Whole electrons as constraints: cyclic P₃H₃ as the P1–H1 bond stretches, (6e, 6o)

The model geometry is Cs, with these bond lengths in Å: P1–P2 2.24; P1–P3, P2–P3 2.22; P1–H1, P2–H2 1.43; P3–H3 1.43. Angles: H3–P3–P1 93°, H1–P1–P3 93°. Dihedrals: P2–P3–P1–H1 −96°, H3–P3–P1–P2 about −92°. From there P1–H1 is set to r = 1.43, 2.9, 3.6 and 4.6 Å, the pieces moving rigidly. At each point H is the Coulomb Hamiltonian of 6 electrons in the 6 active orbitals of a singlet CASSCF/cc-pVDZ solution, with 21 inner orbitals kept full. This finite model is defined by its integrals in double precision, and its lower bounds say nothing about the continuum.

The active orbitals are rotated to diagonalize their Löwdin population on one side of the bond, A (P1, P2, P3, H2 and H3), assigned to A if that exceeds ½, and made natural within each side. At 4.6 Å, A has orbitals 1, 2, 3, 4 and 5 of these:
1: σ(P3–H3); H3 1s 47%, P3 3p 47%
2: σ(P2–P3); P2 3p 51%, P3 3p 44%
3: P1 3p
4: σ*(P2–P3); P2 3p 46%, P3 3p 43%
5: σ*(P3–H3); H3 1s 47%, P3 3p 40%
6: H1 1s

E(r) is H's lowest singlet eigenvalue, in millihartree (mEh) from −1024.003 hartree, and the stretching energy is E(4.6 Å) − E(1.43 Å). Do the density-matrix lower bounds share out fractions of an electron, and what does it buy to forbid that?

Energy bounds are rounded outwards (lower ones down, upper ones up). The gaps and percentages that follow come from the printed numbers.

⟨H⟩ is linear in the one- and two-electron density matrices (the moments), so its minimum under conditions that every state obeys is a lower bound, here certified in interval arithmetic. The minimizing moments are called the optimum. With annihilators a, occupations n = a†a and their total N, ⟨B†B⟩ ≥ 0 for any linear combination B of monomials aa (D), a†a† (Q) or a†a (G). For aaa (T1) or a†aa (T2), the three-electron terms cancel in ⟨B†B + BB†⟩ ≥ 0. The moments are spin-invariant, and obey the sum rules ⟨X(N − 6)⟩ = ⟨XS_z⟩ = 0 for X = 1 or a†a.

A count K, meaning a sum of occupations with integer coefficients, has integer eigenvalues, so ⟨(K − j)(K − j − 1)⟩ ≥ 0 for every whole j. This cut is linear in the moments. It says that if ⟨K⟩ has the fractional part f, then K's variance is at least f(1 − f), where G only asks for 0.

Full CI gives a numerically exact trial state Ψ, and a stretching energy of 111.434 mEh. Each lower bound below is followed by its gap to the trial energy, as a share of that. N_A counts the active electrons on A, and is listed by its mean and variance (rounded and uncertified).
r | E ≤ | N_A in Ψ | E ≥ by DQG | its N_A | E ≥ by DQG+T1+T2 | its N_A
1.43 Å | 0.351 | 5.089, 0.391 | −0.639 (0.89%) | 5.089, 0.391 | 0.346 (0.0045%) | 5.089, 0.391
2.9 Å | 102.954 | 4.982, 0.057 | 101.679 (1.1%) | 4.982, 0.058 | 102.941 (0.012%) | 4.982, 0.057
3.6 Å | 110.585 | 4.996, 0.009 | 109.317 (1.1%) | 4.996, 0.009 | 110.572 (0.012%) | 4.996, 0.009
4.6 Å | 111.785 | 5.000, 0.000 | 110.488 (1.2%) | 5.000, 0.000 | 111.772 (0.012%) | 5.000, 0.000
At 4.6 Å neither optimum clearly breaks the cut for N_A, but other counts can still be too sharp.

At 4.6 Å, Ψ has the leading weights |221001⟩ 0.969, |201201⟩ 0.018, |021021⟩ 0.010, |111111⟩ 0.00085 (digits are occupations), and the mean occupations 1.98, 1.96, 1.00, 0.04, 0.02, 1.00. The DQG optimum has 1.98, 1.96, 1.00, 0.04, 0.02, 1.00. A search over coefficients 0 and ±1 now adds, at first one at a time, cuts that are violated by over 0.001 (n with no arrow counts both spins). Each line describes the optimum under the cuts above it, only the first few are shown, and a sum marked ≈ was taken before rounding. From DQG, each line's cut is the best of up to six tried.

From DQG, where E ≥ 110.488:
K = n₂↑ + n₄↑ + n₆↑ − n₂↓ − n₄↓ has the mean 0.5001 and the variance 0.2409, below 0.5001×0.4999 = 0.2500 (in Ψ, 0.5001 and 0.2511). Imposing ⟨K(K − 1)⟩ ≥ 0 gives E ≥ 110.529, with 3.2% of the gap closed.
K = n₁↑ + n₄↓ + n₅↓ + n₆↓ − n₁↓ − n₄↑ − n₅↑ has the mean 0.5001 and the variance 0.2460, below 0.5001×0.4999 = 0.2500 (in Ψ, 0.5001 and 0.2530). Imposing ⟨K(K − 1)⟩ ≥ 0 gains next to nothing.
K = n₂↑ + n₃ + n₆ has the mean 2.9805 and the variance 0.0179, below 0.9805×0.0195 = 0.0191 (in Ψ, 2.9816 and 0.0189). Imposing ⟨(K − 2)(K − 3)⟩ ≥ 0 gives E ≥ 110.534, with 3.5% of the gap closed so far.

The lower bounds after up to 6 such cuts each, with the share of each gap that the cut for N_A alone closes, and that all of them close (– if the search found none violated by over 0.001 at the start, or there was no gap):
r | DQG and cuts | N_A alone | all cuts | DQG+T1+T2 and cuts | N_A alone | all cuts
1.43 Å | −0.639 (0.89%) | – | – | 0.346 (0.0045%) | – | –
2.9 Å | 101.679 (1.1%) | – | – | 102.941 (0.012%) | – | –
3.6 Å | 109.325 (1.1%) | – | 0.6% | 110.572 (0.012%) | – | –
4.6 Å | 110.537 (1.1%) | – | 3.8% | 111.772 (0.012%) | – | –

At 4.6 Å, DQG with cuts (3.8 s, the whole search included) is still looser than DQG+T1+T2 without (1.6 s). In this orbital space the stretching energy is at least 110.488 − 0.351 = 110.137 mEh by DQG, and at least 111.772 − 0.351 = 111.421 by DQG+T1+T2.